A lower bound from overlapping impurity models for a C₁₀H₆ hydrocarbon with two triangles and one hexagon in the Hubbard model

The molecule is C₁₀H₆, with the SMILES C=CC1=CC2=CC2=C2C=C12. Its 10 carbons, numbered in that order, have one π orbital each, and the 12 bonds are 1–2–…–10, 3–10, 5–7 and 8–10. The Hamiltonian is H = −t Σ hᵢⱼ + U Σ nᵢ↑nᵢ↓, where hᵢⱼ = Σσ (c†ᵢσ cⱼσ + h.c.) hops along a bond. Here t = 1 and U = 4, so energies are in units of t.

We bound E₀, the lowest energy of this finite lattice model with 10 π electrons, by writing H as small impurity models plus free electrons.

Bounds are rounded outwards (lower ones down, upper ones up). Gaps and their percentages come from the printed numbers.

The Hückel levels are −2.628, −1.913, −1.591, −0.755, 0.281, 0.509, 1, 1.330, 1.627 and 2.140, so 10 free electrons close a shell below a gap of 0.228. The best determinant found, which breaks spin symmetry with |n↑ − n↓| up to 0.87, gives −4.859 and a Lanczos vector of spin 0 over 63,504 determinants gives E₀ ≤ −6.085. The difference, 1.226, serves as the correlation energy.

Let P be the spin-summed density matrix of free electrons at a temperature τ. For τ = 1, the best of seven tried for single atoms, the chemical potential is 0.08 and the occupations, each rounded from its full value, are 1.88, 1.76, 1.68, 1.40, 0.90, 0.79, 0.57, 0.45, 0.35 and 0.23. In P, atom i is tied to just one other orbital, its bath fᵢ ∝ Σ Pᵢⱼcⱼ over j ≠ i. Since 4n↑n↓ = 2(n − 1)² + 2(n − 1), we take from H, for each atom, the two-orbital piece 2(nᵢ − 1)² − vΣσ(c†ᵢσfᵢσ + h.c.) + a(nᵢ − 1) + b(Σσ f†ᵢσfᵢσ − 1), with fᵢ normalized. What remains has no interaction, and the lowest energies of all the parts add up to a lower bound, although the fᵢ overlap. A piece's lowest energy is taken over all electron numbers. Below, fᵢ is row i of 100P, rounded and without its smallest entries; v, a and b are tuned; and the slack is the piece's mean in the trial state less its bound.

atom | fᵢ ∝ | v | a | b | energy ≥ | slack
1 | 43c₂ − 3c₄ − 3c₁₀ | 0.43 | −0.42 | −0.22 | −0.3211 | 0.039
2 | 43c₁ + 38c₃ − 2c₅ − 2c₈ − 2c₉ | 0.65 | −0.22 | −0.12 | −0.6409 | 0.101
3 | 39c₄ + 38c₂ + 36c₁₀ − 4c₇ − 2c₆ − 2c₈ − 2c₉ | 0.65 | −0.45 | −0.28 | −0.6423 | 0.169
4 | 39c₃ + 39c₅ − 4c₈ − 3c₁ − 3c₆ − 3c₇ − 2c₉ | 0.49 | −0.41 | −0.21 | −0.4026 | 0.127
5 | 39c₄ + 38c₆ + 36c₇ − 4c₁₀ − 2c₂ − 2c₈ − 2c₉ | 0.67 | −0.25 | −0.43 | −0.6745 | 0.125
6 | 38c₅ + 38c₇ − 3c₄ − 2c₃ − 2c₈ − 2c₉ − 2c₁₀ | 0.5 | −0.27 | −0.29 | −0.4143 | 0.130
7 | 38c₆ + 37c₈ + 36c₅ − 4c₃ − 3c₄ − 2c₉ − 2c₁₀ | 0.65 | −0.3 | −0.46 | −0.6421 | 0.138
8 | 38c₉ + 37c₇ + 36c₁₀ − 4c₄ − 2c₂ − 2c₃ − 2c₅ − 2c₆ | 0.62 | −0.26 | −0.43 | −0.5951 | 0.136
9 | 38c₈ + 38c₁₀ − 2c₂ − 2c₃ − 2c₄ − 2c₅ − 2c₆ − 2c₇ | 0.55 | −0.27 | −0.35 | −0.4871 | 0.127
10 | 38c₉ + 36c₃ + 36c₈ − 4c₅ − 3c₁ − 2c₆ − 2c₇ | 0.57 | −0.21 | −0.36 | −0.5180 | 0.134

The 10 pieces add up to at least −5.338. H's one-body matrix less theirs has eigenvalues e = 0.085, 0.411, 0.434, 0.461, 0.464, 0.465, 0.564, 0.826, 1.059 and 1.441, and the remainder is Σ e(n − 1) over those orbitals. With 10 electrons Σ e(n − 1) is at least −2.500, so E₀ ≥ −2.5 − 5.338 = −7.838. The 10 pieces' slacks add up to 1.226, which is 70% of the 1.753 between this and the upper bound. The pieces take so much hopping that the gap at the Fermi level shrinks from 0.228 to almost nothing in the remainder.

With P unrounded, τ sets how far the baths reach. A piece can also be a bond with its baths (orthogonalized to it and each other), any one-body terms and tuned shares of U. Each bound is found and verified in about 0.2 s for atoms and 1.3 s for bonds, and gaps are shares of the correlation energy.

τ | neighbours' share of Σ Pᵢⱼ², i ≠ j | E₀ ≥ from 10 atoms | gap | E₀ ≥ from 12 bonds | gap
0.1 | 89% | −8.668 | 211% | −6.965 | 72%
0.2 | 93% | −8.219 | 174% | −6.948 | 70%
0.3 | 94% | −8.038 | 159% | −6.927 | 69%
0.5 | 97% | −7.895 | 148% | −6.843 | 62%
0.7 | 98% | −7.843 | 143% | −6.766 | 56%
1 | 99% | −7.814 | 141% | −6.705 | 51%
2 | 99.9% | −7.844 | 143% | −6.763 | 55%

Without baths, the bounds and gaps are −12.875 (554%) for atoms, −10.880 (391%) for bonds, −8.012 (157%) for triples and −6.953 (71%) for connected sets of four. At best, −6.705 ≤ E₀ ≤ −6.085. At other U, the best of those temperatures give:

U | best determinant | E₀ ≤ | τ | E₀ ≥ from atoms | gap | τ | E₀ ≥ from bonds | gap
0.5 | −11.9138 | −11.9585 | 0.1 | −12.2342 | 617% | 0.5 | −12.0369 | 175%
1 | −10.639 | −10.811 | 0.5 | −11.408 | 347% | 0.1 | −11.010 | 116%
2 | −8.279 | −8.849 | 0.7 | −9.913 | 187% | 0.1 | −9.283 | 76%
8 | −2.486 | −3.448 | 2 | −5.274 | 190% | 2 | −3.960 | 53%